The Neumann gap of a polyomino of 21 squares

· A B C · ·
· · D E F ·
· G H I J K
L M N O P ·
Q R S T U ·

With ∂ψ/∂n = 0 on the boundary of these 21 unit squares, the continuum −∇² has λ₁ = 0. Bound λ₂. Where is its eigenfunction steepest?

Bounds are rounded outwards (lower ones down, upper ones up). Widths come from the printed bounds.

Let m be the mean of ψ on a square. Over adjacent pairs, Σ(m − m′)² ≤ ∫|∇ψ|², and the variance within the squares is at most ∫|∇ψ|²/π². Adding the variances between and within them gives 1/λ₂ ≤ 1/a + 1/π², where a is the gap of the squares' graph Laplacian.

Dropping CE, EI, FJ, MN, NO, OP, QR, RS, ST and TU leaves a tree. Join every pair of squares by its path. By Cauchy–Schwarz, 21/a is at most the largest total length of the paths through one link.

link | smaller side | sizes | each side's summed distances to it | total length
HI | IJKOPTU | 7, 14 | 11, 30 | 7×14 + 14×11 + 7×30 = 462
DH | ABCDEF | 6, 15 | 8, 34 | 6×15 + 15×8 + 6×34 = 414
GH | GLMQR | 5, 16 | 8, 35 | 5×16 + 16×8 + 5×35 = 383
GM | LMQR | 4, 17 | 4, 51 | 4×17 + 17×4 + 4×51 = 340
IJ | JKPU | 4, 17 | 4, 47 | 4×17 + 17×4 + 4×47 = 324
BD | ABC | 3, 18 | 2, 52 | 3×18 + 18×2 + 3×52 = 246
LM | LQ | 2, 19 | 1, 69 | 2×19 + 19×1 + 2×69 = 195
JP | PU | 2, 19 | 1, 65 | 2×19 + 19×1 + 2×65 = 187
DE | EF | 2, 19 | 1, 54 | 2×19 + 19×1 + 2×54 = 165
IO | OT | 2, 19 | 1, 52 | 2×19 + 19×1 + 2×52 = 161
HN | NS | 2, 19 | 1, 45 | 2×19 + 19×1 + 2×45 = 147
LQ | Q | 1, 20 | 0, 88 | 20 + 88 = 108
PU | U | 1, 20 | 0, 84 | 20 + 84 = 104
EF | F | 1, 20 | 0, 73 | 20 + 73 = 93
AB | A | 1, 20 | 0, 71 | 20 + 71 = 91
BC | C | 1, 20 | 0, 71 | 20 + 71 = 91
MR | R | 1, 20 | 0, 71 | 20 + 71 = 91
OT | T | 1, 20 | 0, 71 | 20 + 71 = 91
JK | K | 1, 20 | 0, 67 | 20 + 67 = 87
NS | S | 1, 20 | 0, 64 | 20 + 64 = 84

So a ≥ 1/22 and λ₂ ≥ 0.0452. The full Laplacian has the diagonal (1, 3, 2, 3, 4, 2, 2, 4, 4, 4, 1, 2, 4, 4, 4, 3, 2, 3, 3, 3, 2). With 0.244 taken off it, the pivots are 0.756, 1.43, 1.06, 1.60, 1.09, 0.837, 1.76, 0.484, −16.8, 4.88, 0.551, 1.76, 2.59, 3.26, 3.56, 2.26, 1.04, 0.818, 0.620, 0.621, 0.082. Only I's is negative, so a > 0.244 and λ₂ ≥ 0.238. From above, try a bilinear ψ with these corner values:

  ·  21  20  17  16   ·   ·
  ·  22  17  14  12  10   ·
  ·  −7   1   6   8   8   7
−18 −13  −7  −2   2   5   8
−19 −17 −12  −7  −3  −1   ·
−20 −18 −14  −9  −5  −3   ·

Summed from A to U, ∫|∇ψ|² = (76 + 108 + 88 + 934 + 232 + 64 + 592 + 534 + 352 + 144 + 28 + 120 + 304 + 300 + 246 + 220 + 30 + 136 + 174 + 120 + 48)/6 = 2425/3, ∫ψ² = (14434 + 10458 + 7876 + 3700 + 3712 + 3280 + 1816 + 276 + 616 + 1260 + 1774 + 10158 + 5554 + 1914 + 348 + 130 + 12336 + 8440 + 4056 + 1356 + 348)/36 = 46921/18 and ∫ψ = −1. Without its mean, ψ gives λ₂ ≤ 0.311. On triangles of diameter h, Crouzeix–Raviart elements with Liu's correction, and conforming linear ones, give these lower and upper bounds:

h | edges | lower | upper | width/upper | time
1 | 138 | 0.260 | 0.311 | 16% | 10 ms
1/2 | 528 | 0.273 | 0.293 | 6.8% | 20 ms
1/4 | 2064 | 0.2790 | 0.2863 | 2.5% | 50 ms
1/8 | 8160 | 0.2811 | 0.2840 | 1.0% | 0.4 s (also bounding λ₃ to λ₆)

As the last mesh also gives λ₃ ≥ 0.441, the level is simple. An accurate trial state spends these percentages of its kinetic energy in each square, uncertified:

 ·  2  4  2  ·  ·
 ·  · 16  6  2  ·
 ·  8 14  7  3 <1
 2  7  7  5  4  ·
 1  3  4  2  1  ·

D, G and H take 38% of it, on 14% of the area.